Extinction rate of a population with infection and hopping

Each site of an infinite chain is empty (0) or holds a particle (1). Strings of adjacent sites change as follows:
1 → 0 at rate 1
10 → 11 and 01 → 11 at rate 0.25 each
10 → 01 and 01 → 10 at rate 1 each
Bound the gap α above the empty state: the supremum of the rates at which the mean particle number decays exponentially from every finite start.

Bounds are rounded outwards (lower ones down, upper ones up). Percentages come from the printed bounds.

Let [w] count the occurrences of a pattern w, with * for any site, and let a prime denote the expected rate of change. Empty sites can be eliminated, as in [10] = [1] − [11]. Then
[1]′ = −0.5[1] − 0.5[11]
[11]′ = 0.5[1] − 4.5[11] + 2.5[1*1] − 0.5[111]
[1*1]′ = 2.5[11] − 6[1*1] − 0.5[111] + 2.5[1**1] − 0.25[1*11] − 0.25[11*1]
[111]′ = 0.5[11] + 0.5[1*1] − 6[111] + 1.25[1*11] + 1.25[11*1] − 0.5[1111]

Lower bounds. These equations need not close. It is enough to find a combination F, at least a multiple of the particle number, with F′ ≤ −γF in every finite configuration; then α ≥ γ.
- F = [1] has F′ = −0.5[1] − 0.5[11]. On the configurations 1, 11, 101, 111, 1001, 1011, 1101, 1111, −F′/F is 0.50, 0.75, 0.50, 0.83, 0.50, 0.67, 0.67, 0.88. In general −F′ − 0.5F = 0.5[11] ≥ 0, so α ≥ 0.5.
- F = 8[1] − [11] = 7[1] + [01] has F′ = −4.5[1] + 0.5[11] − 2.5[1*1] + 0.5[111]. On the configurations 1, 11, 101, 111, 1001, 1011, 1101, 1111, −F′/F is 0.56, 0.57, 0.72, 0.66, 0.56, 0.67, 0.67, 0.71. In general −F′ − 0.56F = 0.02[1] + 0.06[11] + 2.5[101] + 2[111] ≥ 0, so α ≥ 0.56.
- F = 30[1] − 5[11] − 2[1*1] + [111] = 24[1] + 4[01] + 2[001] + [011] has F′ = −17.5[1] + 3[11] − 2.5[111] − 5[1**1] + 1.75[1*11] + 1.75[11*1] − 0.5[1111]. On the configurations 1, 11, 101, 111, 1001, 1011, 1101, 1111, −F′/F is 0.58, 0.58, 0.60, 0.62, 0.67, 0.64, 0.64, 0.66. In general −F′ − 0.58F = 0.05[1] + 1.21[101] + 3.03[111] + 0.05[0010] + 5[1001] + 3.2[1011] + 3.25[1101] + 2[1111] ≥ 0, so α ≥ 0.58.

Upper bounds. Ending the process once its particles span more than 3 sites only speeds the decay. The shapes 1, 11, 101, 111 then have the generator G = [[−1.5,0.5,0,0], [2,−4.5,2,0.5], [2,2,−7,0.5], [0,2,1,−5.5]]. The vector f = (15, 16, 11, 9) has −Gf = (14.5, 15.5, 10.5, 6.5) ≤ 0.969f, so α ≤ 0.969. Widths 2, 4, 6, 9, 12 with f optimized give 1.20, 0.824, 0.688, 0.623, 0.6063 (the last in 4 s).

An F with F′ ≥ −γF likewise gives α ≤ γ. Linear programs over the patterns up to each length, verified in integers, give:
length | α ≥ | α ≤ | seconds
1 | 0.500 | 1.00 | 0.1
2 | 0.563 | 0.863 | 0.2
3 | 0.587 | 0.740 | 0.2
4 | 0.596 | 0.679 | 0.2
5 | 0.5990 | 0.646 | 0.3
6 | 0.6001 | 0.628 | 0.4
8 | 0.6006 | 0.6104 | 5

So 0.6006 ≤ α ≤ 0.6063, a width of 0.94% of the upper bound. Counts of single sites reach 82% of the upper bound.